Classical Heisenberg spins on the square lattice, with J₁, J₂, J₃ and J₅

The infinite square lattice consists of the integer points (x, y), with metric R² = x² + y². Each site has a classical unit vector S in three dimensions, and H = Σ J Sᵢ·Sⱼ, counting each pair once, with couplings labelled by symmetry class.

class | R² | example | pairs per site
1 | 1 | (0,0) to (1,0) | 2
2 | 2 | (0,0) to (1,1) | 2
3 | 4 | (0,0) to (2,0) | 2
5 | 8 | (0,0) to (2,2) | 2

Bound the ground-state energy per site, E₀, for (J₁, J₂, J₃, J₅) = (−6, −4, −1, 2), (2, 2, −1, 1), (−3, 1, 1, 1) and (−10, −7, 9, 3).

Decimal bounds are rounded outwards (lower ones down, upper ones up). Gaps come from the printed bounds.

The Luttinger–Tisza method relaxes |S| = 1 on every site to ⟨|S|²⟩ = 1 on average. The energy is then a quadratic form in Fourier modes, so E₀ ≥ min λ(k), where λ is Λ = ½ Σ J e^(ik·r), summed over the separations r. Here k·r = ux + vy.
Λ = J₁(cos u + cos v) + 2J₂ cos u cos v + J₃(cos 2u + cos 2v) + 2J₅ cos 2u cos 2v

Symmetric points of the zone give:
k₁ = (0°, 0°): 2J₁ + 2J₂ + 2J₃ + 2J₅
k₂ = (180°, 0°): 2J₃ + 2J₅ − 2J₂
k₃ = (180°, 180°): 2J₂ + 2J₃ + 2J₅ − 2J₁

For (−6, −4, −1, 2), in terms of each class's mean C = ⟨Sᵢ·Sⱼ⟩, the energy per site is E = −12C₁ − 8C₂ − 2C₃ + 4C₅ ≥ −26. A squared sum of the spins a, b, c, … of a cluster is never negative, and averaging it over the cluster's symmetry images constrains these means. Brackets give the classes of its pairs. Elaborate squares can do better than simple ones, but are listed only where they match the best bound from λ.
On the right triangle a (0,0), b (2,0), c (0,2) [ab, ac in class 3; bc in 5], ⟨|b + c − 2a|²⟩ = 6 − 8C₃ + 2C₅, so L₁ = 3 − 4C₃ + C₅ ≥ 0.
On the straight row a (0,0), b (1,1), c (2,2) [ab, bc in 2; ac in 5], ⟨|a − 2b + c|²⟩ = 6 − 8C₂ + 2C₅, so L₂ = 3 − 4C₂ + C₅ ≥ 0.
On the square a (0,0), b (1,0), c (0,1), d (1,1) [ab, ac, bd, cd in 1; ad, bc in 2], ⟨|a − b − c + d|²⟩ = 4 − 8C₁ + 4C₂, so L₃ = 1 − 2C₁ + C₂ ≥ 0. So E + 18 = (1/2)L₁ + (7/2)L₂ + 6L₃ ≥ 0.
In floating point, λ = −18, 10, 6 at the symmetric points. The least found is −18, at k₁.
Collinear spins at azimuth k·r on the site at r, with k = (0°, 0°), all at polar angle 90° (as whenever none is given), have C = (1, 1, 1, 1) and E = −18. So E₀ = −18. Relative to the size of the upper bound, the gaps were 44% (bonds) and 0 (squares).

For (2, 2, −1, 1), E = 4C₁ + 4C₂ − 2C₃ + 2C₅ ≥ −12.
On the sites of L₂, L₄ = ⟨|a + b + c|²⟩ = 3 + 4C₂ + 2C₅ ≥ 0.
On the square a (0,0), b (2,0), c (0,2), d (2,2) [ab, ac, bd, cd in 3; ad, bc in 5], ⟨|a − b − c + d|²⟩ = 4 − 8C₃ + 4C₅, so L₅ = 1 − 2C₃ + C₅ ≥ 0.
On the sites of L₃, ⟨|a + b + c + d|²⟩ = 4 + 8C₁ + 4C₂, so L₆ = 1 + 2C₁ + C₂ ≥ 0. So E + 9/2 = (1/2)L₄ + L₅ + 2L₆ ≥ 0.
Here λ = 8, −4, 0 at the symmetric points. A numerical search suggests the line k = (180°, q). Along it, with t = cos q, λ = 2t² − 2t − 4, which is least at t = 1/2, where it is −9/2. The least found is −9/2, at k = (180°, 60°).
Coplanar spins with k = (180°, 60°) have C = (−1/4, −1/2, 1/4, −1/2) and E = −9/2. So E₀ = −9/2. The gaps were 167% (bonds) and 0 (squares). The lower bound used only ⟨|S|²⟩ = 1, so it holds for every mode. The uniform mode has eigenvalue 8, so at magnetization M, E ≥ −9/2 + (25/2)M², and a field h ≥ 25, which adds −hM, saturates the spins.

For (−3, 1, 1, 1), E = −6C₁ + 2C₂ + 2C₃ + 2C₅ ≥ −12.
On the centred square a (0,0), b (2,0), c (1,1), d (0,2), e (2,2) [ac, bc, cd, ce in 2; ab, ad, be, de in 3; ae, bd in 5], L₇ = ⟨|a + b − c + d + e|²⟩ = 5 − 8C₂ + 8C₃ + 4C₅ ≥ 0.
On the sites of L₅, ⟨|a + b + c + d|²⟩ = 4 + 8C₃ + 4C₅, so L₈ = 1 + 2C₃ + C₅ ≥ 0. So E + 41/8 = 3L₃ + (1/8)L₇ + (1/2)L₈ + (1 + C₅) ≥ 0.
Here λ = 0, 2, 12 at the symmetric points. A numerical search suggests the line k = (q, 0). Along it, with t = cos q, λ = 6t² − t − 5, which is least at t = 1/12, where it is −121/24. The least found is −5.0417, at k = (85.2°, 0°). A grid of N steps along each reciprocal period misses at most B(2π/N)²/8, where B sums bounds on Λ's second derivatives in those phases. With B = 34, the grids N = 8, 64, 8192 (refined only where needed, in interval arithmetic) have the least λ = −5, −5.0404, −5.04167, and so prove E₀ ≥ −7.7, −5.082, −5.0417.
Coplanar spins with k = (85.2°, 0°) have C = (0.54184, 0.08368, 0.00700, −0.98600) and E ≤ −5.0416. So −5.0417 ≤ E₀ ≤ −5.0416. The gaps were 138% (bonds), 1.7% (squares) and 0.0020% (Luttinger–Tisza, all from the grid and rounding).

For (−10, −7, 9, 3), E = −20C₁ − 14C₂ + 18C₃ + 6C₅ ≥ −58.
On the centred square a (0,−1), b (−1,0), c (0,0), d (1,0), e (0,1) [ac, bc, cd, ce in 1; ab, ad, be, de in 2; ae, bd in 3], ⟨|a + b − 2c + d + e|²⟩ = 8 − 16C₁ + 8C₂ + 4C₃, so L₉ = 2 − 4C₁ + 2C₂ + C₃ ≥ 0.
On the sites of L₇, ⟨|a + b − 2c + d + e|²⟩ = 8 − 16C₂ + 8C₃ + 4C₅, so L₁₀ = 2 − 4C₂ + 2C₃ + C₅ ≥ 0.
On (0,0), (1,0), (2,0) [ab, bc in 1; ac in 3], L₁₁ = ⟨|a − b + c|²⟩ = 3 − 4C₁ + 2C₃ ≥ 0. So E + 89/4 = (1/4)L₇ + 4L₉ + 5L₁₀ + L₁₁ ≥ 0.
Here λ = −10, 38, 30 at the symmetric points. A numerical search suggests the line k = (q, q). Along it, with t = cos q, λ = 24t⁴ − 2t² − 20t − 12, which is least at t = 0.6162. The least found is −21.6232, at k = (52°, 52°). With B = 168, the grids N = 8, 64, 8192 have the least λ = −21.1421, −21.6055, −21.6232, and so prove E₀ ≥ −34.1, −21.81, −21.6233.
Coplanar spins with k = (52°, 52°) have C = (0.6157, 0.3790, −0.2419, 0.0585) and E ≤ −21.6232. So −21.6233 ≤ E₀ ≤ −21.6232. The gaps were 168% (bonds), 2.9% (squares) and 0.00046% (Luttinger–Tisza, all from the grid and rounding).